Heat-bath dynamics of the paths of a 3-state Markov chain

A doubly infinite sequence of the letters a, b, c is a stationary Markov chain, whose transition matrix is [[2,3,1], [1,1,4], [3,2,1]]/6. At rate 1 each site is redrawn given all the others. Bound the generator's gap Δ in equilibrium.

All bounds are rounded outwards (lower ones down, upper ones up). The percentage width comes from the printed bounds, as does the percentage after “at least”, which is rounded down.

Minus the generator is H = Σhᵢ, with projectors hᵢ = 1 − (conditional average over site i). In each context, with a dot for that site, the odds of a:b:c are
4:3:3 in a·a
6:3:2 in a·b
2:12:1 in a·c
2:1:12 in b·a
3:1:8 in b·b
1:4:4 in b·c
6:2:3 in c·a
9:2:2 in c·b
3:8:1 in c·c

Path coupling gives Δ ≥ κ if a one-site difference between two copies always heals faster, by κ, than it spreads. The difference heals at rate 1, and spreads at the total variation by which it shifts a neighbour's law. When the site beyond is a, b, c, that is:
difference | left | right | worst total
a/b | 8/55, 2/15, 21/143 | 1/2, 16/33, 17/45 | 185/286
a/c | 1/2, 17/45, 16/33 | 8/55, 21/143, 2/15 | 185/286
b/c | 29/55, 13/36, 20/39 | 29/55, 20/39, 13/36 | 58/55
So κ = 1 − 58/55 = −3/55, which fails.

H² is H plus anticommutators, and only nearby ones can be negative. They obey {hᵢ,hⱼ} ≥ −c(hᵢ + hⱼ), with c the largest canonical correlation below 1 between the two sites, given the rest. The leading cases, one for each nonzero value:
context | joint weights | c²
a··a | [[8,6,6], [6,3,36], [6,2,3]] | 75625x² − 20925x + 324 = 0, x = 0.2602
a··b | [[12,6,4], [9,3,24], [9,2,2]] | 314600x² − 84365x + 1296 = 0, x = 0.2518
a··c | [[4,24,2], [3,12,12], [3,8,1]] | 11000x² − 2315x + 32 = 0, x = 0.1956
b··b | [[6,3,2], [3,1,8], [36,8,8]] | 308880x² − 63569x + 864 = 0, x = 0.1912
b··c | [[2,12,1], [1,4,4], [12,32,4]] | 2025x² − 301x + 4 = 0, x = 0.1339
c··b | [[18,9,6], [6,2,16], [9,2,2]] | 184041x² − 47815x + 729 = 0, x = 0.2435
So c ≤ 0.511: H² ≥ (1 − 2c)H has coefficient −0.022 and fails.

The transfer matrix on a, b, c is [[2,3,1], [1,1,4], [3,2,1]]/6. From (x − 1)(12x² + 4x + 1) = 0 its top eigenvalue is 1, with eigenvector (1, 1, 1). So P(aa) = 1/9, P(ab) = 1/6, P(ac) = 1/18, P(ba) = 1/18, P(bb) = 1/18, P(bc) = 2/9, P(ca) = 1/6, P(cb) = 1/9, P(cc) = 1/18.

Upper bounds. A test function Σₓe^(ikx)uₓ gives Δ ≤ f/S, its Dirichlet form over its variance, per site. Below, [w] is 1 where the string w occurs and 0 elsewhere. For u = [b] − [c] at k = π, f sums probability × rate × |change|² over one direction of each move that contributes: a(b→a)a 1/36 × 2/5 × 1; a(b→a)b 1/36 × 6/11 × 1; a(b→a)c 1/9 × 2/15 × 1; a(c→a)a 1/36 × 2/5 × 1; a(c→a)b 1/54 × 6/11 × 1; a(c→a)c 1/108 × 2/15 × 1; a(c→b)a 1/36 × 3/10 × 4; a(c→b)b 1/54 × 3/11 × 4; a(c→b)c 1/108 × 4/5 × 4; b(b→a)a 1/108 × 2/15 × 1; b(b→a)b 1/108 × 1/4 × 1; b(b→a)c 1/27 × 1/9 × 1; b(c→a)a 1/9 × 2/15 × 1; b(c→a)b 2/27 × 1/4 × 1; b(c→a)c 1/27 × 1/9 × 1; b(c→b)a 1/9 × 1/15 × 4; b(c→b)b 2/27 × 1/12 × 4; b(c→b)c 1/27 × 4/9 × 4; c(b→a)a 1/54 × 6/11 × 1; c(b→a)b 1/54 × 9/13 × 1; c(b→a)c 2/27 × 1/4 × 1; c(c→a)a 1/36 × 6/11 × 1; c(c→a)b 1/54 × 9/13 × 1; c(c→a)c 1/108 × 1/4 × 1; c(c→b)a 1/36 × 2/11 × 4; c(c→b)b 1/54 × 2/13 × 4; c(c→b)c 1/108 × 2/3 × 4. S is the Fourier sum of the covariances at all distances. The best few distinct bounds from each length of string, with k the best multiple of π/2 or π/3 for each u:
u | mean | covariance at distance 0, 1, … | k | S | f | Δ ≤
[a] | 1/3 | 2/9, 0, −1/54 | π/2 | 106/411 | 0.1804 | 0.700
[b] | 1/3 | 2/9, −1/18, 0 | π | 26/81 | 0.1551 | 0.484
[a] − [b] | 0 | 2/3, −1/18, −1/27 | 2π/3 | 232/291 | 0.5158 | 0.647
[b] − [c] | 0 | 2/3, −2/9, 1/54 | π | 10/9 | 0.440 | 0.396
[ab] | 1/6 | 5/36, −1/36, −1/72 | 2π/3 | 685/3492 | 1021/6864 | 0.759
[bc] | 2/9 | 14/81, −4/81, 0 | π | 190/729 | 68/405 | 306/475
[abc] | 1/9 | 8/81, −1/81, −1/81 | 2π/3 | 1079/7857 | 0.110 | 0.801
[cab] | 1/12 | 11/144, −1/144, −1/144 | 2π/3 | 371/3492 | 0.0896 | 0.844
Optimizing u on 2, 3, 4, 5 sites (6, 18, 54, 162 parameters, 0.2 s) gives Δ ≤ 0.3600, 0.3586, 0.3585, 0.3584 at k = 35π/48.

Lower bounds. Let εₘ be the least nonzero level of m consecutive terms with the worst fixed boundary. Terms more than 1 apart commute, so their products are ≥ 0, and ‖h‖ ≤ 1. Squaring the block and adding its translates, as Knabe did, then gives Δ ≥ (mεₘ − 1)/(m − 1). Gosset and Mozgunov's weights j(m + 1 − j) on the terms give (35/32)(ε₅ − 1/7) at m = 5. A semidefinite program also finds a γ for which H² − γH splits into positive m-term pieces and positive distant products, so Δ ≥ γ.
m | largest matrix | εₘ ≥ | that boundary | Knabe | Gosset–Mozgunov | unknowns in the program | γ | seconds
2 | 9 | 0.4898 | a…a | none | none | 27 | 0.331 | 0.05
3 | 27 | 0.3928 | a…a | 0.0892 | 0.128 | 324 | 0.3536 | 0.1
4 | 81 | 0.3734 | c…b | 0.164 | 0.206 | – | not run | 0.03
5 | 243 | 0.3726 | c…b | 0.215 | 0.251 | – | not run | 0.3

So 0.3536 ≤ Δ ≤ 0.3584, a width of 1.3% of the upper bound. The level ε₅ exceeds Δ by at least 3.9%.